A correlation in the repulsive lattice gas on a two-dimensional net with coordination 2 and 6

The infinite net has sites A and B in each cell (x,y). The bonds are A–B, A–B(1,−1), B–B(1,0), B–B(0,1) and their translates, where a bare letter means cell 0. Each site holds n = 0 or 1 particles. The Boltzmann weight has a factor (3/5)^(nᵢnⱼ) for each bond and 3^nᵢ for each site. Bound ⟨nᵢnⱼ⟩ on sites B and B(1,0), averaged over the lattice's symmetries, in any periodic Gibbs state.

Bounds are rounded outwards (lower ones down, upper ones up), and the gaps between them come from the printed numbers.

Averaging over lattice symmetries keeps a state Gibbs. In a Gibbs state any finite set of free sites has Boltzmann probabilities given its boundary (the Dobrushin–Lanford–Ruelle equations), but the boundary's distribution is unknown. So any quantity's average lies between its least and greatest conditional mean, and terms that average to zero by symmetry may be added to it first. The tables give these conditional means, with one boundary state for each distinct row of means, and in each ⟨X⟩ is the wanted average.

Let site 0 = B be free, with the boundary 1 = A, 2 = A(−1,1), 3 = B(1,0), 4 = B(−1,0), 5 = B(0,1), 6 = B(0,−1). Take X = (n₀n₃ + n₀n₄ + n₀n₅ + n₀n₆)/4, Y = n₀ and V = (n₃ + n₄ + n₅ + n₆)/4. By symmetry ⟨Y⟩ = ⟨V⟩.
boundary | odds 0:1 | X | Y | V | X + (2/23)(Y − V) | X + (1/7)(Y − V)
000000 | 1:3 | 0 | 3/4 | 0 | 0.065 | 0.107
000001 | 5:9 | 9/56 | 9/14 | 1/4 | 0.195 | 0.217
000011 | 25:27 | 27/104 | 27/52 | 1/2 | 0.261 | 191/728
000111 | 125:81 | 243/824 | 81/206 | 3/4 | 0.264 | 0.244
001111 | 625:243 | 243/868 | 243/868 | 1 | 0.217 | 0.177
010000 | 5:9 | 0 | 9/14 | 0 | 0.056 | 0.092
010001 | 25:27 | 27/208 | 27/52 | 1/4 | 0.153 | 0.168
010011 | 125:81 | 81/412 | 81/206 | 1/2 | 0.187 | 0.181
010111 | 625:243 | 0.210 | 243/868 | 3/4 | 0.169 | 0.143
011111 | 3125:729 | 0.1892 | 0.1892 | 1 | 0.119 | 0.073
110000 | 25:27 | 0 | 27/52 | 0 | 27/598 | 0.074
110001 | 125:81 | 81/824 | 81/206 | 1/4 | 0.111 | 0.119
110011 | 625:243 | 0.140 | 243/868 | 1/2 | 0.121 | 0.109
110111 | 3125:729 | 0.142 | 0.189 | 3/4 | 0.093 | 0.062
111111 | 15625:2187 | 0.1228 | 0.1228 | 1 | 0.047 | −0.003
X + (2/23)(Y − V) is least at 110000, so ⟨X⟩ ≥ 27/598. X + (1/7)(Y − V) is greatest at 000011, so ⟨X⟩ ≤ 191/728.

Let sites 0 = A(1,−1), 1 = B(1,−1) and 2 = A be free, with the boundary 3 = B(2,−2), 4 = B(2,−1), 5 = B(0,−1), 6 = B(1,0), 7 = B(1,−2), 8 = B. Take X = (n₁n₄ + n₁n₅ + n₁n₆ + n₁n₇)/4, Y = n₁, V = (n₄ + n₅ + n₆ + n₇)/4 and W = (n₃ + n₈)/2. By symmetry ⟨Y⟩ = ⟨V⟩ and ⟨W⟩ = ⟨V⟩.
boundary | X | Y | V | W | X + (4/35)(Y − V) − (1/262)(W − V) | X + (6/37)(Y − V) − (1/54)(W − V)
000000 | 0 | 147/247 | 0 | 0 | 0.068 | 0.097
000001 | 0 | 39/64 | 0 | 1/2 | 0.068 | 0.090
000010 | 0.117 | 441/941 | 1/4 | 0 | 0.143 | 0.157
000011 | 117/968 | 117/242 | 1/4 | 1/2 | 0.147 | 0.154
000110 | 0.17303 | 0.34606 | 1/2 | 0 | 0.157 | 0.15733
000111 | 0.180 | 351/976 | 1/2 | 1/2 | 0.164 | 0.157
001110 | 0.1807 | 0.2410 | 3/4 | 0 | 0.125 | 0.112
001111 | 0.189 | 0.252 | 3/4 | 1/2 | 0.133 | 0.113
011110 | 0.160 | 0.160 | 1 | 0 | 0.068 | 0.042
011111 | 0.1682 | 0.1682 | 1 | 1/2 | 0.075 | 0.043
100001 | 0 | 0.623 | 0 | 1 | 0.0674 | 0.083
100011 | 0.125 | 0.498 | 1/4 | 1 | 0.150 | 0.151
100111 | 0.1867 | 0.3734 | 1/2 | 1 | 0.170 | 0.157
101111 | 0.198 | 0.263 | 3/4 | 1 | 0.141 | 0.114
111111 | 0.1767 | 0.1767 | 1 | 1 | 0.083 | 0.043
X + (4/35)(Y − V) − (1/262)(W − V) is least at 100001, so ⟨X⟩ ≥ 0.0674. X + (6/37)(Y − V) − (1/54)(W − V) is greatest at 000110, so ⟨X⟩ ≤ 0.1574.

Using every such identity gives a linear program for the boundary states' probabilities. Each row below adds one set of free sites, which replaces any that it contains. Gaps are relative to |⟨nᵢnⱼ⟩|, which is 0.136 at the last row's midpoint.
region added | unknowns | ⟨nᵢnⱼ⟩ ≥ | ⟨nᵢnⱼ⟩ ≤ | gap | time
each single site | 27 | 0.059 | 0.165 | 78% | 0.01 s
A, B | 40 | 0.102 | 0.157 | 40% | 0.01 s
B, B(0,1) | 568 | 0.122 | 0.146 | 18% | 0.2 s
A(1,−1), B(1,−1), A | 552 | 0.122 | 0.146 | 18% | 0.1 s
B(1,−1), A, B | 636 | 0.126 | 0.144 | 13% | 0.2 s
B(1,−1), A, A(1,0), B(1,0) | 244 | 0.127 | 0.143 | 12% | 0.09 s
A, B, A(1,0), B(1,0), A(0,1) | 340 | 0.128 | 0.142 | 10% | 0.3 s
A(1,−1), B(1,−1), A, A(1,0), B(1,0), A(0,1) | 220 | 0.128 | 0.142 | 10% | 0.2 s
A(1,−1), B(1,−1), A, B, A(1,0), B(1,0), A(0,1) | 512 | 0.130 | 0.141 | 8.1% | 2 s
A(1,−1), B(1,−1), A(2,−1), B(2,−1), A, A(1,0), B(1,0), A(0,1) | 272 | 0.130 | 0.141 | 8.1% | 2 s

In row 8, the range is [0.039, 0.262] from one region and its own symmetries alone, [0.120, 0.157] with identities between single sites and [0.128, 0.143] with those between pairs. The largest shifts, in total variation, that each neighbour alone can cause in a site's distribution sum to as much as 6×675/5356 ≈ 0.756, so Dobrushin's criterion proves the Gibbs state unique. With the weight (3/5)^(nᵢnⱼ) changed to w^(nᵢnⱼ), row 8 gives [0.011, 0.021] at w = 1/4, [0.039, 0.055] at w = 2/5, [0.253, 0.260] at w = 3/4 and [0.347, 0.349] at w = 5/6.